Band bottom of a square array of quantum dots with plane group p4mm

A particle in the infinite continuum has H = −∇²/(4π²) + V. The cell is spanned by perpendicular vectors of length 1. With centres in fractional coordinates, V = −15 in discs of radius 0.15 centred at (0.2, 0.2), (0.2, 0.8), (0.8, 0.2) and (0.8, 0.8); and V = 0 elsewhere. Bound its least energy E₀.

Bounds are rounded outwards (lower ones down, upper ones up), and each term in a sum's upper bound is rounded up. Percentage widths come from the printed numbers.

The discs fill f = 4×π×0.15² ≈ 0.28274334 of the cell. So ⟨V⟩ ≈ −4.2412, its variance is σ² ≈ 45.63, and −15 ≤ E₀ ≤ −4.24. Wave vectors are listed in the reciprocal basis, so exp(2πi G·r) is periodic for integers G = (h, j), and |G|² = h² + j². The ground state is periodic, and every wave but the constant has kinetic energy t = |G|² ≥ 1. Temple's bound fails, since 1 − 15 doesn't exceed ⟨V⟩. Capping all those t at 1 lowers H to 1 + V minus the projector on the constant. So E is a lower bound if 1 + V − E is positive, with harmonic mean at least 1. At E = −14.3 that mean is 1/(0.28274334/0.3 + 0.71725666/15.3) ≈ 1.011.

The Fourier coefficients are V(G) = V f F S, where F = 2J₁(x)/x at x = 2π|G| × radius, and S is the mean of exp(−2πi G·r) over the centres. Let w sum |V(G)|² over a set of equivalent G, so that by Parseval the w total σ². Off the constant, H ≥ t − 15, so by the Schur complement any E below −14 with Σ w/(t − 15 − E) ≤ ⟨V⟩ − E is a lower bound. Try E = −15.23, with F and w calculated from unrounded values:

G | count | t | x | F | S | w | w/(t + 0.23) ≤
(1, 0) | 4 | 1 | 0.94 | 0.893 | 0.309 | 5.479 | 4.455
(1, 1) | 4 | 2 | 1.33 | 0.794 | 0.095 | 0.413 | 0.186
(2, 0) | 4 | 4 | 1.88 | 0.617 | −0.809 | 17.925 | 4.238
(2, 1) | 8 | 5 | 2.11 | 0.539 | −0.25 | 2.609 | 0.499
(2, 2) | 4 | 8 | 2.67 | 0.339 | 0.655 | 3.543 | 0.431
(3, 0) | 4 | 9 | 2.83 | 0.283 | −0.809 | 3.780 | 0.410
(3, 1) | 8 | 10 | 2.98 | 0.232 | −0.25 | 0.486 | 0.048
(3, 2) | 8 | 13 | 3.40 | 0.106 | 0.655 | 0.692 | 0.053

The remaining 10.7, or 23% of σ², has t ≥ 16 and adds at most 0.660. The total, 10.980, is under ⟨V⟩ − E ≥ 10.988, so E₀ ≥ −15.23, which is worse than −14.3, and even than min V.

In real space, cut out a disc of radius 0.2 around each dot, with a free (Neumann) wall, which can only lower the energy. These don't overlap, and H ≥ 0 between them. At E = −11.51 the radial solution J₀(qr) has q ≈ 11.738, no node, and u′/u ≈ −18.78 at r = 0.15. The outer solution, with decay rate 21.317 and no slope at the wall, has the lower value −18.82 there. Joined, they make a positive u with Hu ≥ Eu, so E₀ ≥ −11.51, which is better than −14.3.

Now keep all waves below t = Λ, and write [g] for a function's matrix in them. Schur's bound subtracts ([V²] − [V]²)/(Λ − 15 − E) from [V]. Capping the kinetic energy at Λ replaces [V] by [1/(Λ + V − E)]⁻¹ − Λ + E, since a positive g is at least [1/g]⁻¹. Either way, E is a lower bound if t plus that matrix has no eigenvalue below E.

waves | Λ | Ritz (upper) | Schur | capped | width/(⟨V⟩ − E₀) | time
1 | 1 | −4.24 | −17.46 | −14.30 | 145% | 3 ms
9 | 4 | −7.41 | −16.68 | −12.72 | 77% | 3 ms
21 | 8 | −9.78 | −14.72 | −11.86 | 30% | 3 ms
69 | 25 | −11.10 | −11.41 | −11.33 | 3.3% | 7 ms
193 | 64 | −11.162 | −11.230 | −11.222 | 0.86% | 35 ms
593 | 193 | −11.178 | −11.191 | −11.190 | 0.17% | 0.5 s

So −11.190 ≤ E₀ ≤ −11.178. The table's percentages take ⟨V⟩ − E₀ as 6.9368. From 69 waves on, the width falls about as Λ^−1.4. The Ritz state has kinetic energy 2.7, and 92% of its weight in the discs, which fill 28%.

Second-order perturbation theory has Σw/t ≈ 5.479 + 0.207 + 4.481 + 0.522 + 0.443 + 0.420 + 0.049 + 0.053, plus at most 0.669. Its energy, in [−16.57, −15.89], is provably too low.

At other strengths:

V scaled by | ⟨V⟩ | capped, one wave | E₀ from 193 waves
−1 | 4.24 | 0.26 | [0.854, 0.867]
0.25 | −1.06 | −3.10 | [−1.793, −1.785]
1 | −4.24 | −14.30 | [−11.222, −11.162]
4 | −16.96 | −59.29 | [−55.16, −54.89]